Bounds on ground-state correlations in the Hubbard model with exchange on a chain with four-rings and five sites per cell at n = 1

Spin-½ electrons move on an infinite one-dimensional lattice with sites A, B, C, D and E in each cell. Each cell's bonds, with the far end's cell offset in brackets, are of three types:
  α: A–E, E–A(1)
  β: B–D, C–D
  γ: D–E, E–D(1)
Coordination numbers are 2 for A, 1 for B and C, and 4 for D and E.

  H = Σ_bonds [−t T_ij + J S_i·S_j] + Σ_sites (U/2) q_i²,

with T_ij = Σ_σ (c†_iσ c_jσ + h.c.), q_i = n_i − 1 and S_i the spin at i. Here t = 1, J = 1 and U = 2. There is n = 1 electron per site, and e is the ground-state energy per site. What can be proved about ⟨q(E0)²⟩ and ⟨S(E0)·S(A1)⟩ and about other local means, in any ground state averaged over the translations and point symmetries of H? Sites are named by position, so B1 is site B of cell 1.

Bounds and proved ranges are rounded outwards (lower ends down, upper ends up). Percentages and ratios come from the printed numbers.

Averaging also over spin rotations and the particle–hole symmetry changes none of the means bounded here. The state's expectation values (moments) have the given density, and obey four more kinds of constraint. Minimizing and maximizing a mean over all symmetric moments that do so is a semidefinite program, whose dual certifies the range.

Positivity: ⟨O†O⟩ ≥ 0 for every O on one bond, and for all linear combinations of the following. Operators are taken from windows: those of radius 0 to 2, counted in bonds, around the sites E0 A1 B1 C1 D1 E1 hold 6, 10 and 16 sites. The largest supplies c_i; b_i. That of radius 0 supplies S_i; {n_i, n_i²}; c_i c_i; c†_i c_j; c_i c_j; q_i c_j; S_i c_j; c†_i c_j c_j; S_i S_j; S_i c_l; q_i c_l; S_i b_j. Here a pair i, j is a bond; l is two bonds from i; b_iσ = (2n_i,−σ − 1)c_iσ. Adjoints and all spin components are included. Positivity is also imposed for all O on the sites A0 D0 E0 and B0 C0 D0. These involve 659 moments and give e ≥ −1.1171.

Energy: a ground state lies below every trial state. Uncorrelated sites, filled at random so as to minimize just the on-site terms, have energy 0. A Hartree–Fock state (local spins up to 0.39, a net spin of 0.10 per site) gives e ≤ −0.9499. Matrix-product states of bond dimension 16, 40 and 100 give e ≤ −1.0413, −1.0538 and −1.0563, the last with Sᶻ = 1/2 per cell. So the moments' energy is held below −1.0563.

Stationarity: ⟨[H, O]⟩ = 0 for every number-conserving O. A search among O of low degree gave 20 independent equations with no new moments, raising the bound to −1.1163.

Stability: the state is a ground state of H − μN for some chemical potential μ, so ⟨O†[H − μN, O]⟩ ≥ 0. This is imposed for linear combinations of one-site operators from the window of radius 0. Particle–hole symmetry allows μ = 0, so they may add or remove particles. For Hermitian O it is the sum rule ⟨[O, [H, O]]⟩ ≥ 0:
  O = q(E0) gives 2⟨T(A0,E0)⟩ + 2⟨T(D0,E0)⟩ ≥ 0;
  O = Sᶻ(E0) gives 0.5⟨T(A0,E0)⟩ − (4/3)⟨S(A0)·S(E0)⟩ + 0.5⟨T(D0,E0)⟩ − (4/3)⟨S(D0)·S(E0)⟩ ≥ 0.

The table has the proved ranges as constraints are added, and then as some are weakened again.
constraints | ⟨q(E0)²⟩ | ⟨S(E0)·S(A1)⟩ | seconds
single bonds and energy | 0.000 to 0.943 | −0.750 to 0.248 | 0.1
positivity and energy | 0.095 to 0.493 | −0.451 to −0.161 | 3
+ stationarity | 0.168 to 0.458 | −0.406 to −0.172 | 3
+ stability | 0.168 to 0.458 | −0.406 to −0.172 | 3
all four, with the mean-field ceiling −0.9499 | 0.124 to 0.601 | −0.414 to −0.045 | 3
no energy ceiling | 0.091 to 0.649 | −0.414 to 0.130 | 3
no energy ceiling and no stability | 0.000 to 1.000 | −0.418 to 0.250 | 2
For ⟨q(E0)²⟩, stationarity narrows the range by 27%. With no ceiling it is 1.9 times as wide, and there stability cuts 44% of the range. For ⟨S(E0)·S(A1)⟩, stationarity narrows the range by 19%. With no ceiling it is 2.3 times as wide, and there stability cuts 19% of the range.

With all constraints, and P_ij = c†_i↑ c†_i↓ c_j↓ c_j↑ + h.c., the proved ranges are these, beside uncertified values.
mean | bonds apart | proved range | best trial state | mean field
⟨q(E0)²⟩ | 0 | 0.168 to 0.458 | 0.266 | 0.347
⟨q(B0)²⟩ | 0 | 0.093 to 0.269 | 0.142 | 0.193
⟨q(A0)²⟩ | 0 | 0.110 to 0.422 | 0.223 | 0.285
⟨q(D0)²⟩ | 0 | 0.222 to 0.366 | 0.285 | 0.392
⟨T(B0,D0)⟩ | 1 | 0.790 to 1.177 | 1.062 | 1.099
⟨T(E0,A1)⟩ | 1 | 0.644 to 1.157 | 0.933 | 0.945
⟨T(E0,D1)⟩ | 1 | 0.327 to 0.714 | 0.487 | 0.563
⟨S(E0)·S(A1)⟩ | 1 | −0.406 to −0.172 | −0.267 | −0.174
⟨S(E0)·S(D1)⟩ | 1 | −0.279 to 0.014 | −0.106 | −0.094
⟨S(B0)·S(D0)⟩ | 1 | −0.339 to −0.195 | −0.314 | −0.204
⟨S(E0)·S(E1)⟩ | 2 | −0.125 to 0.178 | 0.084 | 0.079
⟨q(E0) q(A1)⟩ | 1 | −0.217 to 0.028 | −0.086 | −0.112
⟨q(B0) q(D0)⟩ | 1 | −0.150 to −0.057 | −0.109 | −0.151
⟨q(E0) q(D1)⟩ | 1 | −0.127 to 0.062 | −0.027 | −0.040
⟨q(E0) q(B1)⟩ | 2 | −0.083 to 0.085 | −0.002 | −0.002
⟨P(B0,D0)⟩ | 1 | 0.057 to 0.141 | 0.109 | 0.151

The sign of the spin correlation is antiferromagnetic for ⟨S(E0)·S(A1)⟩ and ⟨S(B0)·S(D0)⟩, and left open for ⟨S(E0)·S(D1)⟩ and ⟨S(E0)·S(E1)⟩. The ranges prove, for instance, ⟨T(B0,D0)⟩ > ⟨T(E0,D1)⟩. They exclude the mean-field value of ⟨q(D0)²⟩, ⟨q(B0) q(D0)⟩ and ⟨P(B0,D0)⟩. The energy itself is known to 5.7% of the 1.0563 gained over the uncorrelated sites: −1.1163 ≤ e ≤ −1.0563.